A ferromagnet with one antiferromagnetic bond on a graph of seven sites and eleven bonds

For spins ½, Dᵢⱼ = 1/4 − Sᵢ·Sⱼ projects a pair on its singlet. Up to which K is the polarized state, of energy 0, a ground state?
  (a) H = D₁₃ + D₂₃ + D₂₄ + D₃₄ + D₃₅ + D₄₅ + D₄₆ + D₄₇ + D₅₇ + D₆₇ − K·D₁₂
  (b) H = D₁₂ + D₁₃ + D₂₃ + D₂₄ + D₃₄ + D₃₅ + D₄₅ + D₄₆ + D₄₇ + D₅₇ − K·D₆₇
  (c) H = D₁₂ + 2D₁₃ + D₂₃ + 2D₂₄ + 2D₃₄ + 2D₃₅ + 2D₄₅ + 2D₄₆ + D₄₇ + 2D₅₇ − K·D₆₇
  (d) H = D₁₂ + D₁₃ + D₂₃ + D₂₄ + D₃₄ + D₃₅ + D₄₅ + D₄₇ + D₅₇ + D₆₇ − K·D₄₆

Bounds are rounded outwards (lower ones down, upper ones up).

(a) By the octopus inequality of Caputo, Liggett and Richthammer, a star of positive couplings obeys Σᵢ JᵢDₖᵢ ≥ Σ JᵢJⱼDᵢⱼ/ΣJ, summed over the pairs of its ends, just as a star of conductances equals a mesh. Remove sites 6, 7, 5, 4 and 3 in turn:
  D₄₆ + D₆₇ ≥ (1/2)D₄₇, making (3/2)D₄₇
  (3/2)D₄₇ + D₅₇ ≥ (3/5)D₄₅, making (8/5)D₄₅
  D₃₅ + (8/5)D₄₅ ≥ (8/13)D₃₄, making (21/13)D₃₄
  D₂₄ + (21/13)D₃₄ ≥ (21/34)D₂₃, making (55/34)D₂₃
  D₁₃ + (55/34)D₂₃ ≥ (55/89)D₁₂
So H ≥ (55/89 − K)D₁₂, whatever the number of flipped spins.

One flipped spin with amplitudes cᵢ has 2⟨ψ|Dᵢⱼ|ψ⟩ = (cᵢ − cⱼ)². Take the network's voltages, in reverse order: c₁ = 89, c₂ = 0,
  c₃ = (34c₁ + 55c₂)/89 = 34
  c₄ = (13c₂ + 21c₃)/34 = 21
  c₅ = (5c₃ + 8c₄)/13 = 26
  c₇ = (3c₄ + 2c₅)/5 = 23
  c₆ = (c₄ + c₇)/2 = 22
Then 2⟨ψ|H|ψ⟩ = 55² + 34² + 21² + 13² + 8² + 5² + 1² + 2² + 3² + 1² − 89²K = 4895 − 7921K. The threshold is exactly K = 55/89 ≈ 0.6180.

Subtracting the mean of c leaves this unchanged, and makes the squared norm 11207 − 215²/7 = 32224/7. At K = 1, then, the ground-state energy is at least 55/89 − 1 = −34/89 ≥ −0.3821 and at most (4895 − 7921)/(2·(32224/7)) ≤ −0.3286. Numerically (uncertified) it is −0.346.

(b) Remove sites 1, 2, 3, 5 and 4 in turn:
  D₁₂ + D₁₃ ≥ (1/2)D₂₃, making (3/2)D₂₃
  (3/2)D₂₃ + D₂₄ ≥ (3/5)D₃₄, making (8/5)D₃₄
  (8/5)D₃₄ + D₃₅ ≥ (8/13)D₄₅, making (21/13)D₄₅
  (21/13)D₄₅ + D₅₇ ≥ (21/34)D₄₇, making (55/34)D₄₇
  D₄₆ + (55/34)D₄₇ ≥ (55/89)D₆₇
So H ≥ (55/89 − K)D₆₇.

The voltages are c₆ = 89, c₇ = 0,
  c₄ = (34c₆ + 55c₇)/89 = 34
  c₅ = (21c₄ + 13c₇)/34 = 21
  c₃ = (8c₄ + 5c₅)/13 = 29
  c₂ = (3c₃ + 2c₄)/5 = 31
  c₁ = (c₂ + c₃)/2 = 30
Then 2⟨ψ|H|ψ⟩ = 1² + 1² + 2² + 3² + 5² + 8² + 13² + 55² + 34² + 21² − 89²K = 4895 − 7921K. The threshold is exactly K = 55/89 ≈ 0.6180.

The squared norm becomes 12220 − 234²/7 = 30784/7. At K = 1, then, the ground-state energy is at least 55/89 − 1 = −34/89 ≥ −0.3821 and at most (4895 − 7921)/(2·(30784/7)) ≤ −0.3440. Numerically it is −0.353.

(c) Remove sites 1, 2, 3, 5 and 4 in turn:
  D₁₂ + 2D₁₃ ≥ (2/3)D₂₃, making (5/3)D₂₃
  (5/3)D₂₃ + 2D₂₄ ≥ (10/11)D₃₄, making (32/11)D₃₄
  (32/11)D₃₄ + 2D₃₅ ≥ (32/27)D₄₅, making (86/27)D₄₅
  (86/27)D₄₅ + 2D₅₇ ≥ (43/35)D₄₇, making (78/35)D₄₇
  2D₄₆ + (78/35)D₄₇ ≥ (39/37)D₆₇
So H ≥ (39/37 − K)D₆₇.

The voltages are c₆ = 148, c₇ = 0,
  c₄ = (35c₆ + 39c₇)/74 = 70
  c₅ = (43c₄ + 27c₇)/70 = 43
  c₃ = (16c₄ + 11c₅)/27 = 59
  c₂ = (5c₃ + 6c₄)/11 = 65
  c₁ = (c₂ + 2c₃)/3 = 61
Then 2⟨ψ|H|ψ⟩ = 4² + 2·2² + 6² + 2·5² + 2·11² + 2·16² + 2·27² + 2·78² + 70² + 2·43² − 148²K = 23088 − 21904K. The threshold is exactly K = 39/37 ≈ 1.0541.

The squared norm becomes 40080 − 446²/7 = 81644/7. At K = 2, then, the ground-state energy is at least 39/37 − 2 = −35/37 ≥ −0.9460 and at most (23088 − 43808)/(2·(81644/7)) ≤ −0.8882. Numerically it is −0.902.

(d) Remove sites 1, 2, 3, 5 and 7 in turn:
  D₁₂ + D₁₃ ≥ (1/2)D₂₃, making (3/2)D₂₃
  (3/2)D₂₃ + D₂₄ ≥ (3/5)D₃₄, making (8/5)D₃₄
  (8/5)D₃₄ + D₃₅ ≥ (8/13)D₄₅, making (21/13)D₄₅
  (21/13)D₄₅ + D₅₇ ≥ (21/34)D₄₇, making (55/34)D₄₇
  (55/34)D₄₇ + D₆₇ ≥ (55/89)D₄₆
So H ≥ (55/89 − K)D₄₆.

The voltages are c₄ = 89, c₆ = 0,
  c₇ = (55c₄ + 34c₆)/89 = 55
  c₅ = (21c₄ + 13c₇)/34 = 76
  c₃ = (8c₄ + 5c₅)/13 = 84
  c₂ = (3c₃ + 2c₄)/5 = 86
  c₁ = (c₂ + c₃)/2 = 85
Then 2⟨ψ|H|ψ⟩ = 1² + 1² + 2² + 3² + 5² + 8² + 13² + 34² + 21² + 55² − 89²K = 4895 − 7921K. The threshold is exactly K = 55/89 ≈ 0.6180.

The squared norm becomes 38399 − 475²/7 = 43168/7. At K = 1, then, the ground-state energy is at least 55/89 − 1 = −34/89 ≥ −0.3821 and at most (4895 − 7921)/(2·(43168/7)) ≤ −0.2453. Numerically it is −0.267.